SU(2) electrons at fillings 1/2, 2/3 and 5/3 of graphene's N = 2 Landau level, with Yukawa repulsion

Electrons with two degenerate flavours on the infinite plane are confined to graphene's N = 2 Landau level, with ν particles per flux quantum. Lengths are in magnetic lengths ℓ, and energies in e²/ℓ. The pair potential is v(r) = exp(−r)/r, with transform v̂(k) = 2π/√(k² + 1). The level's form factor is F = 1 − (3/4)x + (1/16)x², with x = k². We bound ε, the least interaction energy per particle less the uniform mean field, over all flavour states, in this projected model.

Bounds are rounded outwards: lower ones and their terms down, and upper ones (the trial states' energies) up. Gaps and percentages come from the printed numbers.

The guiding centres Rⱼ have a structure factor s = ⟨|Σⱼ exp(ik·Rⱼ)|²⟩/N ≥ 0, averaged over angles and without the mean density's peak. Write x = k² and [f] = ∫s f exp(−x/2) dx. A particle has on average aₘ = 2ν − 2(−1)ᵐ + [Lₘ] ≥ 0 partners of relative angular momentum m, with Laguerre's Lₘ(x). Swapping a pair's flavours gives −(−1)ᵐ, so the SU(2) generators' structure factor, also nonnegative, has moments [Lₘ]′ = 3 − (3/2)aₘ for even m and −3 + (1/2)aₘ for odd m. Pairs of holes can't be negative in number either, so aₘ ≥ 12 − 12/ν for odd m and 4 − 4/ν for even m. With U = (1 − (3/4)x + (1/16)x²)² v̂/(4π), ε = ε₀ + [U]/2, where ε₀ = −½∫U exp(−x/2) dx = −0.14864, rounded down. Since s ≥ 0, any W ≤ U has [W] ≤ [U], and any Y ≥ 0 has [Y] ≥ 0. A certificate is a W whose moment the constraints bound from below. Interval arithmetic proves each inequality for all x > 0.

ν = 1/2.
W = 0.05018L₀ − 0.000005L₁ + 0.032865L₂ + 0.027075L₃ + 0.013095L₄ + 0.000775L₅ = 0.123985 − 0.203205x + 0.20041x²/2 − 0.087205x³/6 + 0.01697x⁴/24 − 0.000775x⁵/120 ≤ U
Y = 0.00002L₀ − 0.00001L₁ + 0.00001L₂ − 0.00001L₃ + 0.00001L₄ − 0.00001L₅ = 0.00001 + 0.00003x − 0.00006x²/2 + 0.00007x³/6 − 0.00004x⁴/24 + 0.00001x⁵/120 ≥ 0

x | 0.5 | 1 | 1.6 | 2.4 | 4 | 9.2 | 9.6 | 15
U | 0.1675 | 0.0345 | 0.0005 | 0.0525 | 0.2236 | 0.0583 | 0.0297 | 1.817
W | 0.0457 | 0.0072 | 0.0004 | 0.0355 | 0.1587 | 0.0581 | 0.0282 | 1.461
Y | 0.00002 | 0.00002 | 0.00002 | 0.00002 | 0.0001 | 0.0004 | 0.0005 | 0.0120

So [W] − [Y]′ = 0.13638 − 0.24797ν + 0.05021a₀ + 0.03288a₂ + 0.02708a₃ + 0.01311a₄ + 0.00078a₅, and ε ≥ −0.14864 + 0.00619 = −0.14245.

ν = 2/3. No short certificate was found that gains much.

ν = 5/3.
W = 0.06325L₀ + 0.0416L₂ + 0.0362L₃ + 0.0184L₄ + 0.0022L₅ = 0.16165 − 0.2764x + 0.2826x²/2 − 0.1318x³/6 + 0.0294x⁴/24 − 0.0022x⁵/120 ≤ U
Y = 0.0001L₀ ≥ 0

x | 0.5 | 1 | 1.8 | 2.5 | 4 | 7.2 | 9.5 | 16.9
U | 0.1675 | 0.0345 | 0.0065 | 0.0627 | 0.2236 | 0.2350 | 0.0362 | 4.507
W | 0.0561 | 0.0058 | 0.0063 | 0.0566 | 0.2058 | 0.2349 | 0.0136 | 4.471
Y | 0.0001 | 0.0001 | 0.0001 | 0.0001 | 0.0001 | 0.0001 | 0.0001 | 0.0001

So [W] − [Y]′ ≥ 0.01232 + 0.0634(a₀ − 8/5) + 0.0416(a₂ − 8/5) + 0.0362(a₃ − 24/5) + 0.0184(a₄ − 8/5) + 0.0022(a₅ − 24/5), and ε ≥ −0.14864 + 0.00616 = −0.14248.

Upper bounds come from Hartree–Fock states with full flavours and one partly filled. Uniform occupation f of a flavour gives its particles fε₀. One crystal that converged poorly is left out.

State | ν = 1/2 | ν = 2/3 | ν = 5/3
uniform occupation | −0.0743 | −0.0990 | −0.1288
stripes | −0.1075 (period 5.6) | −0.1183 (period 5.4) | −0.1365 (period 5.4)
triangular crystal of 2-particle bubbles | −0.1028 | −0.1222 (of holes) | −0.1380 (of holes)
triangular crystal of 3-particle bubbles | −0.1039 | −0.1141 (of holes) | −0.1348 (of holes)
triangular crystal of 4-particle bubbles | −0.0990 | −0.1041 (of holes) | −0.1308 (of holes)
triangular Wigner crystal | – | −0.1131 (of holes) | −0.1344 (of holes)

Optimized lower bounds follow, first from the pair constraints up to a given m, and last with one group of them left out.

Constraints | ν = 1/2 | ν = 2/3 | ν = 5/3 | Time
s ≥ 0 alone | −0.1487 | −0.1487 | −0.1487 | –
m ≤ 1 | −0.1487 | −0.1487 | −0.1487 | 0.03 s
m ≤ 3 | −0.1475 | −0.1487 | −0.1466 | 0.04 s
m ≤ 5 | −0.1424 | −0.1487 | −0.1425 | 0.06 s
m ≤ 7 | −0.1416 | −0.1486 | −0.1425 | 0.08 s
m ≤ 11 | −0.1414 | −0.1485 | −0.1424 | 0.1 s
m ≤ 15 | −0.1414 | −0.1485 | −0.1424 | 0.2 s
m ≤ 19 | −0.1414 | −0.1485 | −0.1424 | 0.2 s
m ≤ 19 without aₘ ≥ 0 | −0.1487 | −0.1487 | −0.1424 | –
m ≤ 19 without the flavour channel | −0.1414 | −0.1485 | −0.1424 | –
m ≤ 19 without hole pairs | – | – | −0.1487 | –

With gaps relative to the best trial energy:
At ν = 1/2, −0.1414 ≤ ε ≤ −0.1075 (32%); at maximal polarization, the pair constraints of the one partly filled flavour give ε ≥ −0.1402.
At ν = 2/3, −0.1485 ≤ ε ≤ −0.1222 (22%); at maximal polarization, the pair constraints of the one partly filled flavour give ε ≥ −0.1324.
At ν = 5/3, −0.1424 ≤ ε ≤ −0.1380 (3.2%); at maximal polarization, the pair constraints of the one partly filled flavour give ε ≥ −0.1422.

The first amplitudes at the relaxations' optima are uncertified, and 0 means under 0.0005. They're left out for ν = 2/3.

m | 0 | 1 | 2 | 3 | 4 | 5 | 6 | 7
pseudopotential Vₘ | 0.167 | 0.0710 | 0.0943 | 0.0740 | 0.0447 | 0.0192 | 0.0105 | 0.00626
ν = 1/2: aₘ with pair constraints | 0 | 1.83 | 0 | 0 | 0 | 1.75 | 4.06 | 0
in the best trial state | 0 | 1.77 | 0 | 1.32 | 0 | 1.85 | 0 | 2.26
ν = 5/3: aₘ with pair constraints | 1.60 | 4.92 | 1.60 | 4.80 | 1.60 | 4.80 | 2.14 | 5.63